Is the CCSD density matrix that of any state? 1-azabutadiene (H₂CCHCHNH) with its H1–C1–C2–C3 dihedral at 90°, (8e, 8o)

The model geometry is planar Cs, with these bond lengths in Å: C1–C2 1.33; C2–C3 1.46; C3–N 1.26; C1–H1 1.08; C1–H2 1.08; C2–H3 1.08; C3–H4 1.09; N–H5 1.02. Angles: C3–C2–C1 123°, N–C3–C2 128°, H3–C2–C1 121°, H1–C1–C2 122°, H2–C1–C2 121°, H4–C3–C2 116°, H5–N–C3 114°. Dihedrals: N–C3–C2–C1 180°, C3–C2–C1–H1 180°, H5–N–C3–C2 0°. From there the two halves turn rigidly about C1–C2, until the dihedral H1–C1–C2–C3 is 90°. H is the Coulomb Hamiltonian of 8 electrons in the 8 natural orbitals of a singlet CASSCF/6-31G solution, with 11 inner orbitals kept full. This finite model is defined by its integrals in double precision, and its lower bounds say nothing about the continuum.

Orbitals (main atomic weights):
1: σ(C1–C2); C2 2p 35%, C1 2p 31%, C1 2s 18%
2: σ(C1–H2); C1 2p 44%, H2 1s 41%
3: π(C2–C3, C3–N); C3 2p 47%, N 2p 43%
4: nonbonding; C2 2p 66%, N 2p 21%
5: C1 2p
6: π*(C2–C3, C3–N); C3 2p 52%, N 2p 34%
7: σ*(C1–H2); H2 1s 49%, C1 2s 24%
8: σ*(C1–C2); C1 2p 34%, C2 2s 25%, C2 2p 22%

The determinant Φ with occupations |22220000⟩ lies at −170.5827 hartree. E is H's lowest singlet eigenvalue, in millihartree (mEh) from there, and −E will be called the correlation energy. Which positivity conditions do the CCSD moments break, and does that take the CCSD energy below E?

Energy bounds are rounded outwards (lower ones down, upper ones up), and the Hartree–Fock, MP2, CCSD and CCSD(T) energies towards E. The bounds' gaps, and the percentages that follow, come from the printed numbers.

⟨H⟩ is linear in the one- and two-electron density matrices (the moments), so its minimum under conditions that every state obeys is a lower bound, here certified in interval arithmetic. The minimizing moments are called the optimum. With annihilators a, occupations n = a†a and their total N, ⟨B†B⟩ ≥ 0 for any linear combination B of monomials aa (D), a†a† (Q) or a†a (G). For aaa (T1) or a†aa (T2), the three-electron terms cancel in ⟨B†B + BB†⟩ ≥ 0. The moments are spin-invariant, and obey the sum rules ⟨X(N − 8)⟩ = ⟨XS_z⟩ = 0 for X = 1 or a†a.

Full CI (1,764 singlet functions) gives a state Ψ with the leading weights |22211000⟩ 0.728, |22220000⟩ 0.093, |22202000⟩ 0.092, |22111100⟩ 0.034, |22011200⟩ 0.020, |20211020⟩ 0.0049. Φ has little weight in it, so the correlation energy here includes a change of configuration. Ψ proves E ≤ −251.523 and is numerically exact, so a lower bound's gap to that is its own slack. MP2, CCSD (iterated from the CISD amplitudes) and CCSD(T) are floating-point values for the same H, on the restricted Hartree–Fock solution that Φ relaxes to. Its HOMO–LUMO gap is 0.28 hartree. In mEh from Φ, it lies at −73.492, MP2 at −150.984, CCSD at −252.202 and CCSD(T) at −256.103. Counted from Hartree–Fock, as is usual, the correlation energy would be only 178.031 mEh, and the shares of −E below would be 1.4 times as large.

The CCSD moments are symmetrized matrix elements between its left (Λ) and right states. They obey the sum rules and give its energy, but since the two states differ, squares need not be positive. Like the optima, they are uncertified. In this selection, n with no arrow counts both spins, and S is an orbital's spin.
rounded mean of | Ψ | CCSD | DQG+T1+T2 | DQG
n₁ | 1.986 | 1.986 | 1.986 | 1.981
n₂ | 1.978 | 1.978 | 1.978 | 1.975
n₃ | 1.904 | 1.887 | 1.904 | 1.900
n₄ | 1.002 | 0.981 | 1.002 | 1.004
n₅ | 1.000 | 1.019 | 1.000 | 0.998
n₆ | 0.094 | 0.113 | 0.094 | 0.099
n₇ | 0.022 | 0.023 | 0.022 | 0.025
n₈ | 0.013 | 0.014 | 0.013 | 0.018
a†₆↑a†₆↓a₃↓a₃↑ | −0.154 | −0.164 | −0.154 | −0.173
a†₅↑a†₅↓a₄↓a₄↑ | −0.096 | −0.094 | −0.096 | −0.096
a†₇↑a†₇↓a₂↓a₂↑ | −0.081 | −0.082 | −0.081 | −0.089
S₄·S₅ | −0.557 | −0.546 | −0.557 | −0.561
S₅·S₆ | −0.020 | −0.030 | −0.020 | −0.016

An eigenvalue is the least value of a condition's mean square over B with coefficients of norm 1. For the CCSD moments:
condition | eigenvalue | its operator B
D | −0.012 | 0.50 a₆↓a₅↑ − 0.50 a₆↑a₅↓ + 0.36 a₄↓a₄↑ − 0.33 a₆↓a₆↑ + 0.26 a₆↓a₄↑ + …
Q | −0.012 | 0.47 a†₃↑a†₄↓ − 0.47 a†₃↓a†₄↑ − 0.36 a†₃↑a†₅↓ + 0.36 a†₃↓a†₅↑ + 0.30 a†₄↑a†₄↓ + …
G | −0.012 | 0.50 a†₃↑a₅↑ + 0.50 a†₃↓a₅↓ + 0.30 a†₃↑a₄↑ + 0.30 a†₃↓a₄↓ − 0.26 a†₄↑a₆↑ + …
T1 | −0.010 | 0.51 a₄↓a₄↑a₃↑ − 0.45 a₆↑a₅↓a₃↑ + 0.43 a₅↓a₅↑a₃↑ + 0.33 a₆↑a₅↓a₅↑ + 0.28 a₆↑a₄↓a₄↑ + …
T2 | −0.024 | 0.45 a†₅↓a₄↓a₄↑ − 0.44 a†₄↓a₅↓a₅↑ + 0.31 n₅↑a₄↑ + 0.29 n₅↓a₄↑ − 0.26 n₄↑a₅↑ + …

CCSD violates D, for example on orbitals 4 [nonbonding] and 5 [C1 2p]. Take B₁ = a₅↓a₅↑ and B₂ = a₄↓a₄↑.
rounded mean of | Ψ | CCSD
B₁†B₁ = n₅↑n₅↓ | 0.0965 | 0.0996
B₂†B₂ = n₄↑n₄↓ | 0.1012 | 0.0802
B₁†B₂ = a†₅↑a†₅↓a₄↓a₄↑ | −0.0963 | −0.0937
In the last column the cross term's size exceeds the Cauchy–Schwarz limit √(0.0996×0.0802) = 0.0894. For B = B₁ + B₂, ⟨B†B⟩ = 0.0996 + 0.0802 − 2×0.0937 = −0.0076, against 0.0051 in Ψ.

CCSD violates Q, for example on orbitals 4 [nonbonding] and 5 [C1 2p]. Take B₁ = a†₄↑a†₄↓ and B₂ = a†₅↑a†₅↓.
rounded mean of | Ψ | CCSD
B₁†B₁ = (1−n₄↑)(1−n₄↓) = 1 − n₄↑ − n₄↓ + n₄↑n₄↓ | 0.0990 | 0.0987
B₂†B₂ = (1−n₅↑)(1−n₅↓) = 1 − n₅↑ − n₅↓ + n₅↑n₅↓ | 0.0966 | 0.0806
B₁†B₂ = a₄↓a₄↑a†₅↑a†₅↓ = a†₅↑a†₅↓a₄↓a₄↑ | −0.0963 | −0.0937
In the last column the cross term's size exceeds the Cauchy–Schwarz limit √(0.0987×0.0806) = 0.0892. For B = B₁ + B₂, ⟨B†B⟩ = 0.0987 + 0.0806 − 2×0.0937 = −0.0081, against 0.0030 in Ψ.

CCSD violates G, for example on orbitals 3 [π(C2–C3, C3–N)], 4 [nonbonding], 5 [C1 2p] and 6 [π*(C2–C3, C3–N)]. Take B₁ = a†₆↑a₃↓, B₂ = a†₄↑a₅↓ and B₃ = a†₃↑a₆↓.
rounded mean of | Ψ | CCSD
B₁†B₁ = n₃↓(1−n₆↑) = n₃↓ − n₃↓n₆↑ | 0.9448 | 0.9332
B₂†B₂ = (1−n₄↑)n₅↓ = n₅↓ − n₄↑n₅↓ | 0.1119 | 0.1222
B₃†B₃ = (1−n₃↑)n₆↓ = n₆↓ − n₃↑n₆↓ | 0.0398 | 0.0463
B₁†B₂ = a†₃↓a₆↑a†₄↑a₅↓ = −a†₃↓a†₄↑a₆↑a₅↓ | 0.0383 | 0.0434
B₁†B₃ = a†₃↓a₆↑a†₃↑a₆↓ = −a†₃↑a†₃↓a₆↓a₆↑ | 0.1537 | 0.1638
B₂†B₃ = a†₅↓a₄↑a†₃↑a₆↓ = −a†₃↑a†₅↓a₆↓a₄↑ | 0.0382 | 0.0596
For B = B₁ + 2B₂ − 5B₃, the last column gives ⟨B†B⟩ = 0.9332 + 4×0.1222 + 25×0.0463 + 4×0.0434 − 10×0.1638 − 20×0.0596 = −0.0769, against 0.2396 in Ψ.

CCSD violates T1, for example on orbitals 3 [π(C2–C3, C3–N)], 4 [nonbonding] and 5 [C1 2p]. Take B₁ = a₅↓a₅↑a₃↑ and B₂ = a₄↓a₄↑a₃↑ (braces are anticommutators).
rounded mean of | Ψ | CCSD
{B₁†, B₁} = n₃↑n₅↑n₅↓ + (1−n₃↑)(1−n₅↑)(1−n₅↓) = 1 − n₃↑ − n₅↑ − n₅↓ + n₃↑n₅↑ + n₃↑n₅↓ + n₅↑n₅↓ | 0.096 | 0.111
{B₂†, B₂} = n₃↑n₄↑n₄↓ + (1−n₃↑)(1−n₄↑)(1−n₄↓) | 0.098 | 0.068
{B₁†, B₂} = [n₃↑ + (1−n₃↑)]a†₅↑a†₅↓a₄↓a₄↑ = a†₅↑a†₅↓a₄↓a₄↑ | −0.096 | −0.094
In the last column the cross term's size exceeds the Cauchy–Schwarz limit √(0.111×0.068) = 0.087. For B = B₁ + B₂, ⟨B†B + BB†⟩ = 0.111 + 0.068 − 2×0.094 = −0.009, against 0.002 in Ψ.

CCSD violates T2, for example on orbitals 4 [nonbonding], 5 [C1 2p] and 6 [π*(C2–C3, C3–N)]. Take B₁ = a†₆↓a₅↓a₅↑ and B₂ = a†₆↓a₄↓a₄↑.
rounded mean of | Ψ | CCSD
{B₁†, B₁} = n₅↑n₅↓(1−n₆↓) + (1−n₅↑)(1−n₅↓)n₆↓ = n₆↓ + n₅↑n₅↓ − n₅↑n₆↓ − n₅↓n₆↓ | 0.0965 | 0.1113
{B₂†, B₂} = n₄↑n₄↓(1−n₆↓) + (1−n₄↑)(1−n₄↓)n₆↓ | 0.1013 | 0.0681
{B₁†, B₂} = [(1−n₆↓) + n₆↓]a†₅↑a†₅↓a₄↓a₄↑ = a†₅↑a†₅↓a₄↓a₄↑ | −0.0963 | −0.0937
In the last column the cross term's size exceeds the Cauchy–Schwarz limit √(0.1113×0.0681) = 0.0871. For B = B₁ + B₂, ⟨B†B + BB†⟩ = 0.1113 + 0.0681 − 2×0.0937 = −0.0080, against 0.0052 in Ψ.

The lower bounds L are:
conditions | L | gap over −E | seconds
DQ | −889.586 | 254% | 1.1
DQG | −264.492 | 5.2% | 1.6
DQG+T1 | −254.368 | 1.1% | 2.4
DQG+T1+T2 | −251.709 | 0.074% | 20
Each comes with an identity ⟨H⟩ − L = a sum of squares, which holds for any moments that obey the sum rules. Split by condition, the certificates found give, in mEh:
certificate | moments | D | Q | G | T1 | T2 | rounding | ⟨H⟩ − L
DQ | Ψ | 316.344 | 321.718 | – | – | – | 0.001 | 638.063
DQ | CCSD | 311.383 | 326.000 | – | – | – | 0.001 | 637.384
DQG | Ψ | 1.877 | 0.962 | 10.129 | – | – | 0.001 | 12.969
DQG | CCSD | 1.379 | 0.472 | 10.437 | – | – | 0.002 | 12.290
DQG+T1 | Ψ | 0.102 | 0.061 | 0.750 | 1.931 | – | 0.001 | 2.845
DQG+T1 | CCSD | −0.207 | −0.532 | 0.220 | 2.684 | – | 0.001 | 2.166
DQG+T1+T2 | Ψ | 0.003 | 0.005 | 0.027 | 0.017 | 0.132 | 0.002 | 0.186
DQG+T1+T2 | CCSD | −0.130 | −0.262 | −0.075 | 0.018 | −0.046 | 0.002 | −0.493

Only DQG+T1+T2 shows that CCSD is below E, and puts it at least 0.493 mEh below (about 0.20% of −E). The most negative term of the DQG+T1+T2 certificate is from Q. DQG+T1 already shows that CCSD(T) is below E, and DQG+T1+T2 puts it at least 4.394 mEh below (about 1.7% of −E). MP2 is at least 100.539 mEh above E (about 40% of −E).